Sums of squares for the gap of an AKLT chain with uniaxial anisotropy

On an infinite chain with the spin-1 states |+⟩, |0⟩, |−⟩, Ω has amplitudes ⋯A(s₁)A(s₂)⋯, where
A(+) = [[0,1/4], [0,0]]
A(0) = [[1,0], [0,−1]]
A(−) = [[0,0], [−1,0]]
In H = Σhᵢ, each h projects 2 adjacent sites on the kernel of their density matrix in Ω. Bound the bulk gap Δ.

All bounds are rounded outwards (lower ones down, upper ones up). The percentage width comes from the printed bounds, as does the factor after “at least”, which is rounded down.

The entries of A(s₁)A(s₂) give the 2-site states that occur in Ω:
(1,1): −(1/4)|+−⟩ + |00⟩
(1,2): −(1/4)|+0⟩ + (1/4)|0+⟩
(2,1): |0−⟩ − |−0⟩
(2,2): |00⟩ − (1/4)|−+⟩
They span 4 of 9 dimensions. Products of length 2 span all 2×2 matrices and 3 sites have exactly 4 zero-energy states. So on any longer stretch those differ only by their end indices, and Ω is the infinite chain's only one. The range of h, split into the parts P that it does not mix, is the orthogonal complement, spanned by these orthogonal vectors (squared norms in brackets):
P₁: φ₁ = |++⟩ (1)
P₂: φ₂ = |−−⟩ (1)
P₃: φ₃ = |+0⟩ + |0+⟩ (2)
P₄: φ₄ = 4|+−⟩ + |00⟩ + 4|−+⟩ (33)
P₅: φ₅ = |0−⟩ + |−0⟩ (2)

The transfer map E(X) = ΣA(s)XA(s)ᵀ is [[16,1], [16,16]]/16 on X₁₁,X₂₂ and −1 on X₁₂ (likewise transposed). From (x + 1)²(4x − 3)(4x − 5) = 0 its top eigenvalue is λ = 5/4, with left eigenvector L = diag(4, 1) and right R = diag(1, 4). The next in modulus is −1, so the correlation length is 4.48.

Upper bound. Superpose, with phases zˣ = e^(ikx), the states in which site x has B in place of A, where B(+) = 0, B(0) = e₁₂, B(−) = e₁₁ in matrix units eᵢⱼ. A term of H feels only the copies with B under it, and each φ with N ≠ 0 contributes:
φ | N = ⟨φ|BA + zAB⟩ | tr(N†LNR)/‖φ‖²
φ₂ | −ze₂₁ | 1
φ₄ | ze₁₂ | 16/33
φ₅ | ze₁₁ − ze₂₂ | 4
The sum 181/33, over λ²tr(LR) = 25/2, is the energy per site: 362/825 at k = π. Copies 0,1,2,3 sites apart overlap by 2, −8/5, 32/25, −128/125, and the Fourier sum of all overlaps is the squared norm per site, 18. So Δ ≤ 0.0244. The single mode Σₓe^(ikx)(Oₓ − ⟨O⟩)Ω with O = |0⟩⟨+| and k = π gives 49/1485. Optimizing B on 1, 2, 3, 4, 5 sites (8, 24, 72, 216, 648 parameters, 2 s) gives Δ ≤ 0.0244, 0.0244, 0.0243, 0.0243, 0.0243 at k = π.

Lower bounds. Let εₘ be the least nonzero level of m consecutive terms with open ends. Terms more than 1 apart commute, so their products are ≥ 0, and ‖h‖ ≤ 1. Squaring the block and adding its translates, as Knabe did, then gives Δ ≥ (mεₘ − 1)/(m − 1), which no length below makes positive. Gosset and Mozgunov's weights j(m + 1 − j) on the terms give (28/27)(ε₆ − 3/28) at m = 6. More flexibly, a semidefinite program makes Σᵢⱼhᵢhⱼ/(m − |i − j|) − γΣhᵢ/m + Y⊗1 − 1⊗Y ≥ 0 on the block, where Y acts on the excited states of m − 1 terms, within each class of strings that they connect. Over all translates Y cancels and only distant products are missing, so H² ≥ γH and Δ ≥ γ.
m | largest matrix | εₘ ≥ | Gosset–Mozgunov | unknowns in Y | γ | seconds
2 | 7 | 1/2 | none | 5 | none | 0.02
3 | 19 | 0.2982 | none | 59 | 0.0103 | 0.09
4 | 51 | 0.2007 | 0.000833 | 525 | 0.0153 | 0.3
5 | 141 | 0.1469 | 0.00442 | 4407 | 0.0183 | 21
6 | 393 | 0.1143 | 0.00742 | – | not run | 0.4

What mattered at m = 4. Each version of that inequality is limited by a worst block state (uncertified), whose products at distance 0, 1, … add up to about the best γ, in units of its energy. With Y = 0 it has 14, 36, 36, 14% of its energy on successive terms (averaged over degenerate states), whereas Y forces equal shares.
version | % of its energy in the leading parts of h | products by distance | γ
Y = 0 | P₃: 28, P₅: 28, P₁: 21, P₂: 21, the rest: 2 | 1.000, −1.066, 0.0001, ≈0 | none
no products beyond distance 1 | P₃: 23, P₅: 23, P₁: 21, P₂: 21, the rest: 12 | 1.0000, −0.9858 | 0.0141
full | P₃: 30, P₅: 30, P₁: 17, P₂: 17, the rest: 7 (100% in all before rounding) | 1.0000, −0.9848, 0.0001, ≈0 | 0.0153
The best trial state puts 10, 10, 36, 8, 36% of its energy in P₁, P₂, P₃, P₄, P₅ (averaged over 2 degenerate ones).

So 0.0183 ≤ Δ ≤ 0.0243, a width of 25% of the upper bound. The level ε₆ exceeds Δ by a factor of at least 4.7. A ring of 9 sites has gap 0.0580 (uncertified), but these bounds are for the infinite chain.